Sobolev-type inequalities for a sextic potential in three dimensions

(a) A particle in three dimensions has H = −∇² + V with V = r⁶/2 + r⁴/4 + 4r² (ħ²/2m = 1). E₀ is its lowest energy with angular momentum ℓ = 1. Bound E₀ from below by integrals over the classically allowed region.
(b) As in (a), with V = r⁶ + r⁴/4 + 4r².

Bounds are rounded outwards (lower ones down, upper ones up), and integrals are rounded up. Gaps and percentages come from the rounded numbers as printed.

(a) Writing ψ = rYf(r), with Y a spherical harmonic, makes f a radial function in 5 dimensions, with ∇²f = f″ + 4f′/r and weight r⁴.

On the line, a well −v binds with energy at most κ², where κ^(2p − 1) = Cₚ∫vᵖ, C₁ = 1/2, C₂ = 3/16 and C₃ = 5/36 (Keller's sharp form of Sobolev's inequality). In the variable ln r, H ≥ μ says that the well r²(μ − V) binds with κ ≤ 3/2. V increases, so for μ = V(R) it is enough that Cₚ∫r^(2p − 1)(μ − V)ᵖ dr over (0, R) is at most (3/2)^(2p − 1).

With r = Rs, μ − V = a(1 − s⁶) + b(1 − s⁴) + k(1 − s²), where a = R⁶/2, b = R⁴/4 and k = 4R². Let Iₚ = ∫r^(2p − 1)(μ − V)ᵖ over (0, R).

I₁ = R²(3a/8 + b/3 + k/4) = 3R⁸/16 + R⁶/12 + R⁴. At R = 1.18, with each term rounded up, that is at most 0.705 + 0.225 + 1.939 = 2.869, within the allowed 3, so E₀ ≥ (1/2)·1.18⁶ + (1/4)·1.18⁴ + 4·1.18² > 7.40.

I₂ = R⁴(9a²/80 + 27ab/140 + 2ak/15 + b²/12 + 7bk/60 + k²/24) = 9R¹⁶/320 + 27R¹⁴/1120 + 87R¹²/320 + 7R¹⁰/60 + 2R⁸/3. At R = 1.31, with each term rounded up, that is at most 2.12 + 1.06 + 6.95 + 1.74 + 5.79 = 17.66, within the allowed 18, so E₀ ≥ (1/2)·1.31⁶ + (1/4)·1.31⁴ + 4·1.31² > 10.12.

I₃ = R⁶(a³/24 + 139a²b/1320 + 59a²k/840 + 5ab²/56 + 101abk/840 + 23ak²/560 + 8b³/315 + 29b²k/560 + bk²/28 + k³/120) = R²⁴/192 + 139R²²/21120 + 1963R²⁰/26880 + 61R¹⁸/1008 + 153R¹⁶/448 + R¹⁴/7 + 8R¹²/15. At R = 1.28, with each term rounded up, that is at most 1.95 + 1.51 + 10.18 + 5.15 + 17.74 + 4.53 + 10.32 = 51.38, within the allowed 2187/40, so E₀ ≥ (1/2)·1.28⁶ + (1/4)·1.28⁴ + 4·1.28² > 9.42.

Upper bound. The mean energy of any trial state is at least E₀. The state f = e^(−ar²/2) has ⟨rⁿ⁺²⟩/⟨rⁿ⟩ = (n + 5)/(2a), and kinetic energy 5a/2. So ⟨H⟩ = 5a/2 + 315/(16a³) + 35/(16a²) + 10/a, which has a minimum near a = 2.77, and a = 8/3 gives E₀ ≤ 20/3 + 8505/8192 + 315/1024 + 15/4 < 11.77.

A more flexible state does better. Take f = (1 + 5r²/4)φ with φ = e^(−15r²/8), so that f′/φ = −75r³/16 − 5r/4. Averaging over the normalized φ², ⟨rⁿ⁺²⟩/⟨rⁿ⟩ = 2(n + 5)/15, so ⟨r²⟩ = 2/3, ⟨r⁴⟩ = 28/45, ⟨r⁶⟩ = 56/75, ⟨r⁸⟩ = 1232/1125 and ⟨r¹⁰⟩ = 32032/16875. Then
  norm = ⟨25r⁴/16 + 5r²/2 + 1⟩ = 35/36 + 5/3 + 1 = 131/36
  kinetic = ⟨5625r⁶/256 + 375r⁴/32 + 25r²/16⟩ = 525/32 + 175/24 + 25/24 = 2375/96
  potential = ⟨25r¹⁰/32 + 105r⁸/64 + 59r⁶/8 + 41r⁴/4 + 4r²⟩ = 1001/675 + 539/300 + 413/75 + 287/45 + 8/3 = 48143/2700
and E₀ ≤ (2375/96 + 48143/2700)/(131/36) < 11.70.

So 10.12 ≤ E₀ ≤ 11.70, a gap of 14% of the height above the bottom of the well. Numerically (uncertified) E₀ ≈ 11.678. On the same scale the lower bounds 7.40, 10.12 and 9.42 miss it by 37%, 13% and 19%, and the upper bounds 11.77 and 11.70 by 0.79% and 0.19%.

(b) With r = Rs, μ − V = a(1 − s⁶) + b(1 − s⁴) + k(1 − s²), where a = R⁶, b = R⁴/4 and k = 4R².

I₁ = R²(3a/8 + b/3 + k/4) = 3R⁸/8 + R⁶/12 + R⁴. At R = 1.14, with each term rounded up, that is at most 1.07 + 0.183 + 1.689 = 2.942, within the allowed 3, so E₀ ≥ 1.14⁶ + (1/4)·1.14⁴ + 4·1.14² > 7.815.

I₂ = R⁴(9a²/80 + 27ab/140 + 2ak/15 + b²/12 + 7bk/60 + k²/24) = 9R¹⁶/80 + 27R¹⁴/560 + 517R¹²/960 + 7R¹⁰/60 + 2R⁸/3. At R = 1.245, with each term rounded up, that is at most 3.75 + 1.04 + 7.47 + 1.05 + 3.85 = 17.16, within the allowed 18, so E₀ ≥ 1.245⁶ + (1/4)·1.245⁴ + 4·1.245² > 10.524.

I₃ = R⁶(a³/24 + 139a²b/1320 + 59a²k/840 + 5ab²/56 + 101abk/840 + 23ak²/560 + 8b³/315 + 29b²k/560 + bk²/28 + k³/120) = R²⁴/24 + 139R²²/5280 + 3851R²⁰/13440 + 38R¹⁸/315 + 1501R¹⁶/2240 + R¹⁴/7 + 8R¹²/15. At R = 1.22, with each term rounded up, that is at most 4.93 + 2.1 + 15.29 + 4.33 + 16.14 + 2.32 + 5.8 = 50.91, within the allowed 2187/40, so E₀ ≥ 1.22⁶ + (1/4)·1.22⁴ + 4·1.22² > 9.804.

Upper bound. The state f = e^(−ar²/2) has ⟨rⁿ⁺²⟩/⟨rⁿ⟩ = (n + 5)/(2a), and kinetic energy 5a/2. So ⟨H⟩ = 5a/2 + 315/(8a³) + 35/(16a²) + 10/a, which has a minimum near a = 3.09, and a = 3 gives E₀ ≤ 15/2 + 35/24 + 35/144 + 10/3 = 1805/144 < 12.535.

A more flexible state does better. Take f = (1 + 4r²/5)φ with φ = e^(−2r²), so that f′/φ = −16r³/5 − 12r/5. Averaging over the normalized φ², ⟨rⁿ⁺²⟩/⟨rⁿ⟩ = (n + 5)/8, so ⟨r²⟩ = 5/8, ⟨r⁴⟩ = 35/64, ⟨r⁶⟩ = 315/512, ⟨r⁸⟩ = 3465/4096 and ⟨r¹⁰⟩ = 45045/32768. Then
  norm = ⟨16r⁴/25 + 8r²/5 + 1⟩ = 7/20 + 1 + 1 = 47/20
  kinetic = ⟨256r⁶/25 + 384r⁴/25 + 144r²/25⟩ = 63/10 + 42/5 + 18/5 = 183/10
  potential = ⟨16r¹⁰/25 + 44r⁸/25 + 99r⁶/25 + 133r⁴/20 + 4r²⟩ = 9009/10240 + 7623/5120 + 6237/2560 + 931/256 + 5/2 = 112043/10240
and E₀ ≤ (183/10 + 112043/10240)/(47/20) < 12.444.

So 10.524 ≤ E₀ ≤ 12.444, a gap of 15% of the height above the bottom of the well. Numerically (uncertified) E₀ ≈ 12.4116. On the same scale the lower bounds 7.815, 10.524 and 9.804 miss it by 37%, 15% and 21%, and the upper bounds 12.535 and 12.444 by 0.99% and 0.26%.